Seven pairs in 14 random-matrix levels, with constant pairing

A grain has 14 twofold levels at ε₁, …, ε₁₄ = 0, 0.3, 1.5, 2.2, 4.5, 5.9, 6.9, 7.1, 8.4, 9.8, 11.2, 11.5, 12.9, 13. With b_i† creating a pair in level i and n_i = b_i†b_i = 0 or 1, H = Σ 2ε_i n_i − Σ G_ij b_i†b_j, where G_ij = 0.3 for all i and j. Bound the lowest energy E of 14 electrons that are all paired (3,432 states).

Bounds are rounded outwards (lower ones down, upper ones up). Gaps come from the printed numbers.

The best single filling of seven levels gives E ≤ 42.6 − 2.1 = 40.5. Second-order perturbation theory lowers that by 0.3²/0.4 + 0.3²/2.4 + 0.3²/3 + 0.3²/5 + … (49 terms) ≈ 0.604, to 39.896, which the bounds below show to be over E. ⟨H⟩ is linear in the positive matrix P_ij = ⟨b_i†b_j⟩ of trace 7, and a single pair's energies are ≥ −0.68, 0.38, 2.65, 4.14, …, so E ≥ 7·(−0.68) = −4.76. Yang's cap of 7·8/14 = 4 on P's eigenvalues gives E ≥ 4·(−0.68) + 3·0.38 ≥ −1.58.

Projected BCS gives E ≤ 39.638 and diagonalization gives E ≤ 39.554, a gain of 0.946 on the single filling, and gaps are shares of that. Minimizing ⟨H⟩ under more and more conditions that every state obeys (⪰ 0 marks a Gram matrix) gives lower bounds:
(1) P ⪰ 0, ⟨n_i⟩ ≤ 1 and Σ⟨n_i⟩ = 7 (105 moments, 40 ms): E ≥ 23.168, gap 1732%. This optimum has |P(1,2)| = 1.00, above √((1 − ⟨n₁⟩)(1 − ⟨n₂⟩)) = √((1 − 1.00)(1 − 1.00)), which (2) forbids.
(2) Holes, ⟨b_i b_j†⟩ ⪰ 0 (105 moments, 40 ms): E ≥ 39.432, gap 13%.
(3) Positive density matrices for all 91 sets of two levels (196 moments, 0.3 s): E ≥ 39.432, no gain to these digits.
(4) ⟨n_i n_j⟩ ⪰ 0 and Σ_j ⟨n_i n_j⟩ = 7⟨n_i⟩ (196 moments, 0.3 s): E ≥ 39.519, gap 3.7%. This optimum violates (5), with the eigenvalue −0.013 at k = 7.
(5) The 28 matrices ⟨m b_i†b_j + (1 − m) b_j b_i†⟩ ⪰ 0, with m = n_k or 1 − n_k and i, j ≠ k (196 moments, 0.4 s): E ≥ 39.523, gap 3.3%.
(6) Both halves of (5) separately, with Σ_(k≠i,j) ⟨n_k b_i†b_j⟩ = 6 P_ij for i ≠ j (1,288 moments, 2 s): E ≥ 39.530, gap 2.5%.
At (5), dropping (2) gives 39.481, (3) gives 39.440 and (4) gives 39.511.

Some of the moments at some of these optima (uncertified), beside the trial states':
optimum | (1) | (2) | (4) | (6) | projected BCS | diagonalization
⟨n₁⟩ | 1.00 | 0.99 | 1.00 | 1.00 | 1.00 | 1.00
⟨n₄⟩ | 1.00 | 0.99 | 0.99 | 0.99 | 0.99 | 0.99
⟨n₅⟩ | 1.00 | 0.97 | 0.97 | 0.98 | 0.98 | 0.98
⟨n₆⟩ | 1.00 | 0.89 | 0.93 | 0.93 | 0.93 | 0.93
⟨n₇⟩ | 0.37 | 0.60 | 0.65 | 0.65 | 0.68 | 0.65
⟨n₈⟩ | 0.31 | 0.40 | 0.36 | 0.36 | 0.33 | 0.36
⟨n₉⟩ | 0.13 | 0.10 | 0.06 | 0.06 | 0.06 | 0.05
⟨n₁₀⟩ | 0.07 | 0.03 | 0.02 | 0.02 | 0.02 | 0.02
⟨n₁₁⟩ | 0.04 | 0.01 | 0.01 | 0.01 | 0.01 | 0.01
⟨n₁₄⟩ | 0.02 | 0.01 | 0.01 | 0.01 | 0.01 | 0.01
P(7,1) | 0.61 | 0.04 | 0.03 | 0.03 | 0.03 | 0.03
P(7,6) | 0.61 | 0.20 | 0.13 | 0.14 | 0.14 | 0.14
P(7,8) | 0.34 | 0.48 | 0.44 | 0.42 | 0.38 | 0.42
P(7,9) | 0.22 | 0.22 | 0.15 | 0.16 | 0.17 | 0.15
P(7,14) | 0.09 | 0.05 | 0.04 | 0.05 | 0.05 | 0.04
P's top eigenvalue | 7.00 | 1.54 | 1.38 | 1.38 | 1.37 | 1.36

So E is 39.530 to 39.554, with the lower bound from step (6), whose own certificate isn't printed. Other sectors are bounded by separate runs of step (6) and of the trial states. With levels 7 and 8 blocked by single electrons (energy 6.9 + 7.1) and six pairs in the rest, the total is 40.726 to 40.728. Breaking that pair changes the energy by 1.172 to 1.198, against 0.2 without interaction. With levels 6 and 8 blocked by single electrons (energy 5.9 + 7.1) and six pairs in the rest, the total is 41.686 to 41.689. Breaking that pair changes the energy by 2.132 to 2.159, against 1.2 without interaction.